Bound states of a tree with three attractive vertices and one lead

The wires are AB of length 1; BE of length 2; AD, BC, EF of length 3. A half-infinite lead starts at B. A continuous ψ has the energy ∫ψ′² + Σαψ(vertex)², with α = −2 at C; α = −1 at A and E; α = 0 at B; α = 1 at D and F. Count the levels λ = −κ² below the continuum, and bound them.

Bounds on λ and κ are rounded outwards (lower ones down, upper ones up), and for the supersolution κ coth κℓ is rounded down and κ/sinh κℓ up. Percentages and factors come from the printed bounds, and are rounded up.

For given vertex values, named after the vertices, the least energy is approached with ψ linear on the wires and nearly constant on the leads:

A²/3 + 11B²/6 − 5C²/3 + 4D²/3 − E²/6 + 4F²/3 − 2AB − 2AD/3 − 2BC/3 − BE − 2EF/3
= −(5/3)(C + B/5)² + (4/3)(D − A/4)² + (1/4)(A − 4B)² − (21/10)(B + 5E/21)² − (1/21)(E + 7F)² + (11/3)F².

With three negative squares, there are exactly three negative levels.

Cutting every wire at its midpoint lowers all levels, and forcing ψ = 0 at a vertex's neighbours raises the lowest. Either way, each attractive vertex is left at the centre of a star, whose κ solves one equation.

vertex | cut star | pinned star
A | κ[tanh(κ/2) + tanh(3κ/2)] = 1, κ ≤ 0.816 | unbound: Σ1/ℓ = 4/3 ≥ 1
C | κ[tanh(3κ/2)] = 2, κ ≤ 2.01 | κ[coth(3κ)] = 2, κ ≥ 1.99
E | κ[tanh(κ) + tanh(3κ/2)] = 1, κ ≤ 0.714 | κ[coth(2κ) + coth(3κ)] = 1, κ ≥ 0.323

So −4.05 ≤ λ₁ ≤ −3.96.

For given vertex values, the least energy plus κ²∫ψ² is a quadratic form. Its matrix Q has the diagonal α + κ×(leads) + Σκ coth κℓ and the off-diagonals −κ/sinh κℓ. At κ = 2.01, (κ coth κℓ, κ/sinh κℓ) is (2.083, 0.549) for ℓ = 1; (2.011, 0.073) for ℓ = 2; (2.010, 0.010) for ℓ = 3. Rounded down and applied to (1, 1, 20, 1, 1, 1), Q gives

A: 3.093×1 − 0.549×1 − 0.010×1 = 2.534
B: 8.114×1 − 0.549×1 − 0.010×20 − 0.073×1 = 7.292
C: 0.010×20 − 0.010×1 = 0.19
D: 3.010×1 − 0.010×1 = 3
E: 3.021×1 − 0.073×1 − 0.010×1 = 2.938
F: 3.010×1 − 0.010×1 = 3

Such a positive vector with no negative row (a supersolution) makes Q positive semidefinite, so λ₁ ≥ −4.0401. In general Q has one negative pivot for each level below −κ². Take the pivots from A to F.

At κ = 2 they are 3.07, 7.98, 1.2×10⁻⁵, 3.00, 3.00, 3.00, and at 1.999 the negative one is C's −0.00099, so −4.0000 ≤ λ₁ ≤ −3.9960.
At κ = 0.487 they are 0.620, 1.27, −1.50, 1.35, 0.039, 0.093, and at 0.486 the negative ones are C's −1.5 and F's −0.0031, so −0.23717 ≤ λ₂ ≤ −0.23619.
At κ = 0.169 they are 0.371, −0.612, −1.47, 2.42, 0.077, 0.030, and at 0.168 the negative ones are B's −0.62, C's −1.5 and F's −0.0023, so −0.02857 ≤ λ₃ ≤ −0.02822.

Against those upper bounds, κ² of the deepest cut stars overstates the binding energies by at most 1.2%, a factor of 2.9 and a factor of 19, and the supersolution, with κ set just above the numerical ground state's, overstates the first by at most 1.2%.

With R the inverse of the zero-energy form's matrix, changing one α by −1/Rᵥᵥ makes that form singular, and a level passes through zero.

vertex | α | Rᵥᵥ | the count becomes
A | −1 | −116/11 | 2 for α ≥ −105/116 ≈ −0.905
B | 0 | −10/11 | 2 for α ≥ 11/10 ≈ 1.10
C | −2 | −7/11 | 2 for α ≥ −3/7 ≈ −0.429
D | 1 | 1/11 | 4 for α < −10
E | −1 | −84/11 | 2 for α ≥ −73/84 ≈ −0.869
F | 1 | 3/11 | 4 for α < −8/3